A sum of squares for the transverse-field Ising model on a sawtooth ring of three triangles

Each site has a spin ½ with Pauli matrices X, Y, Z, and a string is a product of these. Enclose the lowest eigenvalue E₀ of
  (a) H = −2Z₁Z₂ − 3Z₁Z₃ − 3Z₁Z₅ − 2Z₁Z₆ − 2Z₂Z₃ − 2Z₃Z₄ − 3Z₃Z₅ − 2Z₄Z₅ − 2Z₅Z₆ − 5X₁ − 5X₂ − 5X₃ − 5X₄ − 5X₅ − 5X₆
  (b) H = −Z₁Z₂ − Z₁Z₃ − Z₁Z₅ − Z₁Z₆ − Z₂Z₃ − Z₃Z₄ − Z₃Z₅ − Z₄Z₅ − Z₅Z₆ − X₁ − X₂ − X₃ − X₄ − X₅ − X₆

Bounds are rounded outwards (lower ones down, upper ones up). Unless stated otherwise, percentages come from the rounded numbers as printed.

(a) Giving each term its own lowest eigenvalue, E₀ ≥ −51. The aim is to write the energy as a constant plus squares A†A, whose means cannot be negative. H is unchanged by the site permutations (1 3 5)(2 4 6) and (1 3)(4 6). Average the ground state over the group that these generate, and write ≃ between operators that then have equal means. Then H ≃ −12Z₁Z₂ − 9Z₁Z₃ − 15X₁ − 15X₂. In A†A, two strings with real coefficients leave a cross term only if they commute, and a relative factor i reverses that. Take
  A₁ = 11 + Z₁Z₃ − 2Z₁Z₅ − 5Z₃Z₅ − 10X₅ − iY₄Z₅ − 2iZ₁Y₅ − iZ₅Y₆
    A₁†A₁ = 257 + 42Z₁Z₃ − 94Z₁Z₅ − 114Z₃Z₅ − 212X₅ + 20Y₄Y₅ + 20Y₅Y₆ + 2Y₄Y₆ ≃ 257 − 166Z₁Z₃ − 212X₁ + 40Y₁Y₂ + 2Y₂Y₄
  A₂ = 3Z₁ − 6Z₂ + Z₃ − iY₁ + 5iY₂
    A₂†A₂ = 72 − 36Z₁Z₂ + 6Z₁Z₃ − 6X₁ − 12Z₂Z₃ − 60X₂ − 10Y₁Y₂ ≃ 72 − 48Z₁Z₂ + 6Z₁Z₃ − 6X₁ − 60X₂ − 10Y₁Y₂
Let W = A₁†A₁ + 4A₂†A₂, and compare it with the energy term by term:
operator | coefficient in W | in 16H
Z₁Z₂ | 4·(−48) = −192 | −192
Z₁Z₃ | −166 + 4·6 = −142 | −144
X₁ | −212 + 4·(−6) = −236 | −240
X₂ | 4·(−60) = −240 | −240
Y₁Y₂ | 40 + 4·(−10) = 0 | 0
Y₂Y₄ | 2 | 0
1 | 257 + 4·72 = 545 | 0
So 16H ≃ W − 545 − 2Z₁Z₃ − 4X₁ − 2Y₂Y₄. As ⟨W⟩ ≥ 0 and no string's mean exceeds 1 in size, E₀ ≥ (−545 − 2 − 4 − 2)/16 = −553/16 = −34.5625.

For an upper bound, take these blocks side by side (unnormalized, with Z = 1 on ↑):
  |↑↑↑⟩ + |↑↑↓⟩ + |↑↓↑⟩ + 2|↑↓↓⟩ + |↓↑↑⟩ + 2|↓↑↓⟩ + 2|↓↓↑⟩ + 6|↓↓↓⟩ on sites 1, 3 and 5, with ⟨X₁⟩ = ⟨X₃⟩ = ⟨X₅⟩ = 17/26, ⟨Z₁⟩ = ⟨Z₃⟩ = ⟨Z₅⟩ = −19/26, ⟨Z₁Z₃⟩ = ⟨Z₁Z₅⟩ = ⟨Z₃Z₅⟩ = 8/13
  |↑⟩ + 2|↓⟩ on site 2, with ⟨X₂⟩ = 4/5, ⟨Z₂⟩ = −3/5
  |↑⟩ + 2|↓⟩ on site 4, with ⟨X₄⟩ = 4/5, ⟨Z₄⟩ = −3/5
  |↑⟩ + 2|↓⟩ on site 6, with ⟨X₆⟩ = 4/5, ⟨Z₆⟩ = −3/5
A term's mean is the product of its parts' means in the blocks. This gives ⟨H⟩ = −2·(−19/26)·(−3/5) − 3·(8/13) − 3·(8/13) − 2·(−19/26)·(−3/5) − 2·(−3/5)·(−19/26) − 2·(−19/26)·(−3/5) − 3·(8/13) − 2·(−3/5)·(−19/26) − 2·(−19/26)·(−3/5) − 5·(17/26) − 5·(4/5) − 5·(17/26) − 5·(4/5) − 5·(17/26) − 5·(4/5) = −4239/130 ≤ −32.6076.

Hence −34.5625 ≤ E₀ ≤ −32.6076, a gap of 6.0% of the trial energy's depth below the spectrum's mean (at 0). Numerically (uncertified) E₀ ≈ −33.9568, so the upper bound has 69% of the slack. Of the unrounded lower bound's slack in the ground state, in shares rounded to add up, the squares in turn hold 42%, 16%, and the leftover terms 42%.

(b) Term by term, E₀ ≥ −15. Average as before. Then H ≃ −6Z₁Z₂ − 3Z₁Z₃ − 3X₁ − 3X₂. Take
  A₁ = 2 − 6X₃ − 3iZ₁Y₃ − iZ₃Y₄ − 2iY₃Z₅
    A₁†A₁ = 54 − 24X₃ − 36Z₁Z₃ + 12Y₃Y₄ − 24Z₃Z₅ + 12Z₁Z₅ ≃ 54 − 24X₁ − 48Z₁Z₃ + 12Y₁Y₂
  A₂ = 4 − 4Z₁Z₆ − 2X₆ + iY₁Z₆
    A₂†A₂ = 37 − 32Z₁Z₆ − 16X₆ − 8X₁ − 4Y₁Y₆ ≃ 37 − 32Z₁Z₂ − 16X₂ − 8X₁ − 4Y₁Y₂
Let W = A₁†A₁ + 3A₂†A₂:
operator | in W | in 16H
Z₁Z₂ | 3·(−32) = −96 | −96
Z₁Z₃ | −48 | −48
X₁ | −24 + 3·(−8) = −48 | −48
X₂ | 3·(−16) = −48 | −48
Y₁Y₂ | 12 + 3·(−4) = 0 | 0
1 | 54 + 3·37 = 165 | 0
So 16H ≃ W − 165. As ⟨W⟩ ≥ 0, E₀ ≥ −165/16 = −10.3125.

For an upper bound, take these blocks side by side:
  |↑⟩ + 7|↓⟩ on site 1, with ⟨X₁⟩ = 7/25, ⟨Z₁⟩ = −24/25
  |↑⟩ + 4|↓⟩ on site 2, with ⟨X₂⟩ = 8/17, ⟨Z₂⟩ = −15/17
  |↑⟩ + 7|↓⟩ on site 3, with ⟨X₃⟩ = 7/25, ⟨Z₃⟩ = −24/25
  |↑⟩ + 4|↓⟩ on site 4, with ⟨X₄⟩ = 8/17, ⟨Z₄⟩ = −15/17
  |↑⟩ + 7|↓⟩ on site 5, with ⟨X₅⟩ = 7/25, ⟨Z₅⟩ = −24/25
  |↑⟩ + 4|↓⟩ on site 6, with ⟨X₆⟩ = 8/17, ⟨Z₆⟩ = −15/17
This gives ⟨H⟩ = −(−24/25)·(−15/17) − (−24/25)·(−24/25) − (−24/25)·(−24/25) − (−24/25)·(−15/17) − (−15/17)·(−24/25) − (−24/25)·(−15/17) − (−24/25)·(−24/25) − (−15/17)·(−24/25) − (−24/25)·(−15/17) − 7/25 − 8/17 − 7/25 − 8/17 − 7/25 − 8/17 ≤ −10.0989.

Hence −10.3125 ≤ E₀ ≤ −10.0989, a gap of 2.1% of the trial energy's depth below the spectrum's mean (at 0). Numerically E₀ ≈ −10.1350, so the lower bound has 83% of the slack. The squares hold 82%, 18%.